Quantum Max Cut on a tree with 8 vertices

On 8 qubits, hᵢⱼ = (1 − SWAPᵢⱼ)/2 projects on a singlet. Bound the top eigenvalue λ of Σ hᵢⱼ over the 7 edges 1–2, 2–3, 2–7, 3–4, 4–5, 5–6, 7–8.

Bounds are rounded outwards (lower ones down, upper ones up). Percentages come from the printed bounds, and the share of λ that the matching achieves is rounded down.

Any state's score bounds λ from below. A maximum cut, {1,3,5,7} | {2,4,6,8}, takes every edge, and scores 7/2 as a product state. Singlets on the matching 1–2, 3–4, 5–6, 7–8 leave 1/4 on the other edges, and score 4 + 3/4 = 4.75.

From above, a star of d edges has Σh ≤ (d+1)/2, so the positive parts of 2⟨h⟩ − 1 form a fractional matching. Its dual, yᵢ + yⱼ ≥ 1 with y = 1 on {1,3,5,7} (0 elsewhere), gives λ ≤ (7 + 4)/2 = 5.5.

Squares of Hermitian operators are nonnegative, and expand by h² = h and {hᵢⱼ, hᵢₖ} = (hᵢⱼ + hᵢₖ − hⱼₖ)/2.
  (10 − 7h₁₂ − 4h₂₃ − 3h₂₇)² = 100 − 66.5h₁₂ − 44h₂₃ − 34.5h₂₇ − 14h₁₃ − 10.5h₁₇ − 6h₃₇, weight 43
  (4 − 2h₂₃ − 3h₃₄)² = 16 − 9h₂₃ − 12h₃₄ − 3h₂₄, weight 108
  (6 − 5h₃₄ − 3h₄₅)² = 36 − 27.5h₃₄ − 19.5h₄₅ − 7.5h₃₅, weight 57
  (7 − 3h₄₅ − 6h₅₆)² = 49 − 24h₄₅ − 39h₅₆ − 9h₄₆, weight 73
  (9 − 3h₂₇ − 8h₇₈)² = 81 − 33h₂₇ − 68h₇₈ − 12h₂₈, weight 42
The weighted sum is ≥ 0, with constant 43×100 + 108×16 + 57×36 + 73×49 + 42×81 = 15059. Dropping non-edges, each coefficient of −h should reach 2864:
  1–2: 43×66.5 = 2859.5, short by 4.5
  2–3: 43×44 + 108×9 = 2864
  2–7: 43×34.5 + 42×33 = 2869.5
  3–4: 108×12 + 57×27.5 = 2863.5, short by 0.5
  4–5: 57×19.5 + 73×24 = 2863.5, short by 0.5
  5–6: 73×39 = 2847, short by 17
  7–8: 42×68 = 2856, short by 8
Since h ≤ 1, λ ≤ (15059 + 30.5)/2864 < 5.2687.

Diagonalization certifies 5.10159 ≤ λ ≤ 5.10160. Measured from the lower end, the stars are 7.8% off and these squares 3.3%. At level k of a hierarchy, a semidefinite program finds the best sum of squares of degree-k polynomials in Paulis or swaps:
  Pauli level 1 (28 moments): λ ≤ 7.0001, 37% off
  swap level 1 (238 moments): λ ≤ 5.1071, 0.11% off
  Pauli level 2 (238 moments, 0.1 s): λ ≤ 5.10166, 0.0014% off
  swap level 1 plus products of two edges (355 moments, 0.1 s): λ ≤ 5.10160, <0.001% off

Uncertified ⟨h⟩ at swap level 1 (in brackets, the top eigenstate): 0.86 (0.87) on 1–2, 0.52 (0.51) on 2–3, 0.49 (0.48) on 2–7, 0.86 (0.86) on 3–4, 0.53 (0.52) on 4–5, 0.91 (0.92) on 5–6, 0.94 (0.94) on 7–8. The relaxation puts 4.003 on the 10 pairs within {1,2,3,7,8}, where a total spin ≥ 1/2 allows (5 − 1)(5 + 3)/8 = 4. That constraint alone gives 5.1068, closing 5% of the gap.

Total spin 4 scores 0. For each lower total spin S, the top eigenvalue, and its bound from swap level 1 with ⟨hS²⟩ = S(S+1)⟨h⟩ imposed:
  S = 3, irrep [7,1], dimension 8 − 1 = 7: x/2 ≈ 2.171, where x³ − 7x² + 12x − 2 = 0; bound 2.172
  S = 2, irrep [6,2], dimension 28 − 8 = 20: 3.799; bound 3.861
  S = 1, irrep [5,3], dimension 56 − 28 = 28: 4.636; bound 4.753
  S = 0, irrep [4,4], dimension 70 − 56 = 14: 5.102; bound 5.105
Only S = 0 has a bound reaching λ.

By the printed squares alone, the matching achieves 4.75/5.2687 ≥ 90.1% of λ.